Density-matrix bounds for lithioacetylene (LiCCH) as the C1–H bond stretches, (6e, 9o)

The model geometry is linear, with these bond lengths in Å: C1–C2 1.23; Li–C2 1.89; C1–H 1.08. From there C1–H is set to r = 0.9, 1.08, 1.3, 1.6, 1.8 and 2.2 Å, the pieces moving rigidly. At each point H is the Coulomb Hamiltonian of 6 electrons in the 9 natural orbitals of a ¹A₁ CASSCF/cc-pVDZ solution, with 5 inner orbitals (5 a₁) kept full. This finite model is defined by its integrals in double precision, and its lower bounds say nothing about the continuum.

Orbitals at 1.08 Å (C2v labels; main atomic weights; outer means beyond the valence shells):
1 (a₁): σ(C1–C2); C2 2p 45%, C1 2p 30%
2 (b₁), 3 (b₂): π(C1–C2); C1 2p 52%, C2 2p 47%
4 (b₁), 5 (b₂): π*(C1–C2); C2 2p 52%, C1 2p 48%
6 (a₁): σ*(C1–C2); C1 2s 41%, C2 2p 24%, C2 2s 19%
7 (a₁): outer σ
8 (b₁), 9 (b₂): outer π

E(r) is H's lowest singlet eigenvalue, in millihartree (mEh) from −83.699 hartree. The correlation energy will mean its depth below the restricted Hartree–Fock solution of H that is reached from Φ, the closed-shell determinant of these orbitals with most weight in that state. How do the lower bounds hold up along this path, and do MP2 or coupled cluster fall below them?

Energy bounds are rounded outwards (lower ones down, upper ones up), and MP2, CCSD and CCSD(T) energies towards E. The bounds' gaps, and the percentages that follow, come from the printed numbers.

⟨H⟩ is linear in the one- and two-electron density matrices (the moments), so its minimum under conditions that every state obeys is a lower bound, here certified in interval arithmetic. The minimizing moments are called the optimum. With annihilators a, occupations n = a†a and their total N, ⟨B†B⟩ ≥ 0 for any linear combination B of monomials aa (D), a†a† (Q) or a†a (G). For aaa (T1) or a†aa (T2), the three-electron terms cancel in ⟨B†B + BB†⟩ ≥ 0. The moments are spin-invariant, and obey the sum rules ⟨X(N − 6)⟩ = ⟨XS_z⟩ = 0 for X = 1 or a†a.

Full CI gives the trial state Ψ (¹A₁), which is numerically exact, so the gaps below are the lower bounds' own slack.
r | natural occupations | weight of Φ | correlation energy | E ≤
0.9 Å | 1.97 1.94 1.94 0.06 0.06 0.02 0.01 0.01 0.01 | 0.93 | 126 | −97.099
1.08 Å | 1.97 1.94 1.94 0.05 0.05 0.02 0.01 0.01 0.01 | 0.93 | 127 | −127.350
1.3 Å | 1.97 1.94 1.94 0.05 0.05 0.02 0.01 0.01 0.01 | 0.93 | 127 | −99.197
1.6 Å | 1.97 1.94 1.94 0.06 0.06 0.02 0.01 0.01 0.01 | 0.92 | 129 | −31.883
1.8 Å | 1.97 1.93 1.93 0.06 0.06 0.02 0.01 0.01 0.01 | 0.92 | 130 | 12.726
2.2 Å | 1.97 1.93 1.93 0.06 0.06 0.02 0.01 0.01 0.01 | 0.92 | 132 | 87.643

Lower bounds, with each gap as a share of the correlation energy:
r | DQ | DQG | DQG+T1 | DQG+T1+T2
0.9 Å | −658 (445%) | −107.77 (8.5%) | −104.72 (6.0%) | −97.778 (0.54%)
1.08 Å | −687 (441%) | −138.09 (8.5%) | −134.94 (6.0%) | −128.025 (0.53%)
1.3 Å | −661 (442%) | −110.08 (8.6%) | −106.81 (6.0%) | −99.881 (0.54%)
1.6 Å | −598 (439%) | −43.01 (8.6%) | −39.60 (6.0%) | −32.595 (0.55%)
1.8 Å | −558 (439%) | 1.42 (8.7%) | 4.91 (6.0%) | 11.990 (0.57%)
2.2 Å | −491 (438%) | 76.04 (8.8%) | 79.62 (6.1%) | 86.859 (0.59%)
mean seconds | 0.08 | 0.1 | 0.4 | 3.2

Next is the DQG optimum, uncertified. An eigenvalue is the least value of a condition's mean square over B with coefficients of norm 1 (– if above −10⁻⁵).
r | DQG gap | largest difference from Ψ's occupations | T1 eigenvalue | T2 eigenvalue | gap closed by T1
0.9 Å | 10.671 | 0.0086 | −0.0076 | −0.011 | 29%
1.08 Å | 10.74 | 0.0087 | −0.0076 | −0.011 | 29%
1.3 Å | 10.883 | 0.0090 | −0.0074 | −0.010 | 30%
1.6 Å | 11.127 | 0.0095 | −0.0072 | −0.0096 | 31%
1.8 Å | 11.306 | 0.0100 | −0.0072 | −0.0094 | 31%
2.2 Å | 11.603 | 0.011 | −0.0071 | −0.0092 | 31%

At 1.08 Å, Ψ has the leading weights |222000000⟩ 0.926, |211110000⟩ 0.018, |202200000⟩ 0.014 (digits are occupations of that point's natural orbitals, in order). The DQG optimum violates T2, for example on orbitals 2, 3 [π(C1–C2)] and 4, 5 [π*(C1–C2)]. Take B₁ = a†₃↓a₃↑a₂↑ and B₂ = a†₄↓a₅↑a₃↑ (braces are anticommutators).
rounded mean of | Ψ | DQG
{B₁†, B₁} = n₂↑n₃↑(1−n₃↓) + (1−n₂↑)(1−n₃↑)n₃↓ = n₃↓ + n₂↑n₃↑ − n₂↑n₃↓ − n₃↑n₃↓ | 0.0100 | 0.0099
{B₂†, B₂} = n₃↑(1−n₄↓)n₅↑ + (1−n₃↑)n₄↓(1−n₅↑) | 0.0010 | 0.0008
{B₁†, B₂} = −[n₃↑ + (1−n₃↑)]a†₂↑a†₄↓a₅↑a₃↓ = −a†₂↑a†₄↓a₅↑a₃↓ | 0.0014 | 0.0070
In the last column the cross term's size exceeds the Cauchy–Schwarz limit √(0.0099×0.0008) = 0.0028. For B = B₁ − 2B₂, ⟨B†B + BB†⟩ = 0.0099 + 4×0.0008 − 4×0.0070 = −0.0149, against 0.0084 in Ψ. Alone, this 2×2 block gives E ≥ −138.05, closing 0.4% of the gap.

That optimum also violates T1, for example on orbitals 2, 3 [π(C1–C2)] and 4, 5 [π*(C1–C2)]. Take B₁ = a₅↓a₃↑a₂↑ and B₂ = a₄↑a₂↓a₂↑.
rounded mean of | Ψ | DQG
{B₁†, B₁} = n₂↑n₃↑n₅↓ + (1−n₂↑)(1−n₃↑)(1−n₅↓) = 1 − n₂↑ − n₃↑ − n₅↓ + n₂↑n₃↑ + n₂↑n₅↓ + n₃↑n₅↓ | 0.0080 | 0.0097
{B₂†, B₂} = n₂↑n₂↓n₄↑ + (1−n₂↑)(1−n₂↓)(1−n₄↑) | 0.0023 | 0.0023
{B₁†, B₂} = [n₂↑ + (1−n₂↑)]a†₃↑a†₅↓a₄↑a₂↓ = a†₃↑a†₅↓a₄↑a₂↓ | −0.0014 | −0.0070
In the last column the cross term's size exceeds the Cauchy–Schwarz limit √(0.0097×0.0023) = 0.0047. For B = B₁ + 2B₂, ⟨B†B + BB†⟩ = 0.0097 + 4×0.0023 − 4×0.0070 = −0.0091, against 0.0116 in Ψ. Alone, this 2×2 block gains next to nothing.

At 2.2 Å, where the DQG gap is largest in mEh, Ψ has the leading weights |222000000⟩ 0.919, |211110000⟩ 0.018, |202200000⟩ 0.014. The DQG optimum violates T2, for example on orbitals 2, 3 [π(C1–C2)] and 4, 5 [π*(C1–C2)]. Take B₁ = a†₃↓a₃↑a₂↑ and B₂ = a†₄↓a₅↑a₃↑.
rounded mean of | Ψ | DQG
{B₁†, B₁} = n₂↑n₃↑(1−n₃↓) + (1−n₂↑)(1−n₃↑)n₃↓ = n₃↓ + n₂↑n₃↑ − n₂↑n₃↓ − n₃↑n₃↓ | 0.0109 | 0.0097
{B₂†, B₂} = n₃↑(1−n₄↓)n₅↑ + (1−n₃↑)n₄↓(1−n₅↑) | 0.0013 | 0.0008
{B₁†, B₂} = −[n₃↑ + (1−n₃↑)]a†₂↑a†₄↓a₅↑a₃↓ = −a†₂↑a†₄↓a₅↑a₃↓ | −0.0014 | −0.0055
In the last column the cross term's size exceeds the Cauchy–Schwarz limit √(0.0097×0.0008) = 0.0028. For B = B₁ + 2B₂, ⟨B†B + BB†⟩ = 0.0097 + 4×0.0008 − 4×0.0055 = −0.0091, against 0.0105 in Ψ. Alone, this 2×2 block gives E ≥ 76.06, closing 0.2% of the gap.

That optimum also violates T1, for example on orbitals 2, 3 [π(C1–C2)] and 4, 5 [π*(C1–C2)]. Take B₁ = a₅↓a₃↑a₂↑ and B₂ = a₄↑a₂↓a₂↑.
rounded mean of | Ψ | DQG
{B₁†, B₁} = n₂↑n₃↑n₅↓ + (1−n₂↑)(1−n₃↑)(1−n₅↓) = 1 − n₂↑ − n₃↑ − n₅↓ + n₂↑n₃↑ + n₂↑n₅↓ + n₃↑n₅↓ | 0.0082 | 0.0088
{B₂†, B₂} = n₂↑n₂↓n₄↑ + (1−n₂↑)(1−n₂↓)(1−n₄↑) | 0.0026 | 0.0024
{B₁†, B₂} = [n₂↑ + (1−n₂↑)]a†₃↑a†₅↓a₄↑a₂↓ = a†₃↑a†₅↓a₄↑a₂↓ | 0.0014 | 0.0055
In the last column the cross term's size exceeds the Cauchy–Schwarz limit √(0.0088×0.0024) = 0.0046. For B = B₁ − 2B₂, ⟨B†B + BB†⟩ = 0.0088 + 4×0.0024 − 4×0.0055 = −0.0036, against 0.0130 in Ψ. Alone, this 2×2 block gains next to nothing.

MP2, CCSD (iterated from the CISD amplitudes) and CCSD(T) are floating-point values for the same H, on the restricted Hartree–Fock solution that Φ relaxes to.
r | HOMO–LUMO gap (hartree) | MP2 | CCSD | CCSD(T)
0.9 Å | 0.72 | −88.7 | −95.34 | −96.04
1.08 Å | 0.72 | −118.8 | −125.53 | −126.32
1.3 Å | 0.73 | −90.3 | −97.29 | −98.17
1.6 Å | 0.73 | −22.7 | −29.90 | −30.85
1.8 Å | 0.73 | 22.1 | 14.8 | 13.78
2.2 Å | 0.67 | 97.3 | 89.9 | 88.72
All the values shown lie above the upper bounds, and so above E.

One point's lower bound and another's upper bound enclose E(2.2 Å) − E(1.08 Å), which the trial energies put at 214.993.
conditions | at least | at most | width over that
DQG | 76.04 − (−127.350) = 203.39 | 87.643 − (−138.09) = 225.733 | 10%
DQG+T1 | 79.62 − (−127.350) = 206.97 | 87.643 − (−134.94) = 222.583 | 7.3%
DQG+T1+T2 | 86.859 − (−127.350) = 214.209 | 87.643 − (−128.025) = 215.668 | 0.68%
DQG proves that 1.08 Å is the lowest of these points in this orbital space, whereas DQ cannot rule out 0.9 Å, 1.3 Å, 1.6 Å, 1.8 Å or 2.2 Å.